The best order of 6 unequal ions in a linear harmonic trap

6 classical particles move on the x axis: 1 of kind A (charge q = 1, trap energy 0.5x²), 2 of kind B (charge q = 2, trap energy x² − 0.2x), 2 of kind C (charge q = 2, trap energy x² − 0.4x) and 1 of kind D (charge q = 4, trap energy 2x² − 0.8x). A pair at distance r adds qq′/r. Find the order in the ground state, and enclose its energy E₀.

Bounds, including the cost of other orders, are rounded outwards (lower ones down, upper ones up), and the closest rival's energy down and its slack up. Percentages come from the printed bounds.

In a fixed order each pair energy is convex in x′ − x, so it lies above its tangent at trial positions, a constant force qq′/r². The particles then decouple. With G the net force on one from the others and the linear term, minimizing kx²/2 − Gx, where k = q, gives E ≥ E_trial − Σ (kx − G)²/(2k) for that whole order. Take ABBDCC at −2.91, −1.88, −0.85, 0.38, 1.65, 2.77. For each later particle, a row gives the distance, the pair energy and the force on that particle.
A₁ | 1.03, 1.9417, 1.8852 | 2.06, 0.9709, 0.4713 | 3.29, 1.2158, 0.3695 | 4.56, 0.4386, 0.0962 | 5.68, 0.3521, 0.062
B₂ | 1.03, 3.8835, 3.7704 | 2.26, 3.5398, 1.5663 | 3.53, 1.1331, 0.321 | 4.65, 0.8602, 0.185
B₃ | 1.23, 6.5041, 5.2879 | 2.5, 1.6, 0.64 | 3.62, 1.105, 0.3052
D₄ | 1.27, 6.2992, 4.96 | 2.39, 3.3473, 1.4005
C₅ | 1.12, 3.5714, 3.1888
particle | G | kx | slack
A₁ | −2.8842 | −2.91 | 0.000333
B₂ | −3.7575 | −3.76 | 1.56×10⁻⁶
B₃ | −1.7914 | −1.7 | 0.00209
D₄ | 1.6632 | 1.52 | 0.00256
C₅ | 3.2284 | 3.3 | 0.00128
C₆ | 5.5415 | 5.54 | 5.63×10⁻⁷
The rows' pair energies sum to 4.9191 + 9.4166 + 9.2091 + 9.6465 + 3.5714, and the trap adds 17.6492. The minimum for ABBDCC is therefore in [54.4056, 54.4120].

trial for ABBDCC | lower | upper | gap/E₀
equal spacing 1.1 from −2.85, matched to the equilibrium | 52.0 | 54.9 | 5.3%
equilibrium rounded to 0.1 | 53.79 | 54.48 | 1.3%
equilibrium rounded to 0.01 | 54.4056 | 54.4120 | 0.012%
equilibrium rounded to 0.001 | 54.4113251 | 54.4113329 | 1.4×10⁻⁵%

The closest rival, ABBCDC, taken at −2.93, −1.91, −0.9, 0.05, 1.26, 2.7, has the unbalanced forces 0.006, −0.004, −0.049, −0.035, 0.105, −0.012, so it can't go below its energy less its slack, 54.693 − 0.003 = 54.69. Certifying all 180 orders at their equilibria, in interval arithmetic, took 0.3 s. The table has the lowest 14 and the highest two.
rank | order | spacings | E, at least
1 | ABBDCC | 1.03, 1.03, 1.24, 1.26, 1.12 | 54.4113315
2 | ABBCDC | 1.02, 1.01, 0.95, 1.22, 1.44 | 54.693
3 | ABDBCC | 1.04, 1.33, 1.20, 0.98, 1.10 | 54.832
4 | BABDCC | 0.88, 0.82, 1.23, 1.26, 1.12 | 54.840
5 | ABCBDC | 1.02, 1.01, 0.94, 1.22, 1.44 | 54.882
6 | ABCDBC | 1.03, 1.03, 1.22, 1.25, 1.13 | 54.908
7 | BBADCC | 1.10, 0.79, 1.02, 1.26, 1.12 | 55.009
8 | ABDCBC | 1.04, 1.33, 1.21, 0.96, 1.11 | 55.027
9 | ACBBDC | 1.02, 0.99, 0.94, 1.22, 1.44 | 55.083
10 | ACBDBC | 1.03, 1.01, 1.23, 1.25, 1.13 | 55.113
11 | ABCDCB | 1.03, 1.03, 1.22, 1.25, 1.10 | 55.131
12 | BABCDC | 0.87, 0.80, 0.94, 1.21, 1.44 | 55.132
13 | BADBCC | 0.91, 1.10, 1.20, 0.98, 1.10 | 55.218
14 | ABDCCB | 1.04, 1.33, 1.21, 0.97, 1.08 | 55.246
179 | DCCBAB | 1.26, 0.91, 0.90, 0.77, 0.87 | 58.18
180 | DCCABB | 1.25, 0.90, 0.71, 0.75, 1.07 | 58.22
The first equilibrium's energy is at most 54.4113316. So 54.4113315 ≤ E₀ ≤ 54.4113316, and the ground state is ABBDCC. Any other order costs at least 0.28 more, about 0.51% of E₀.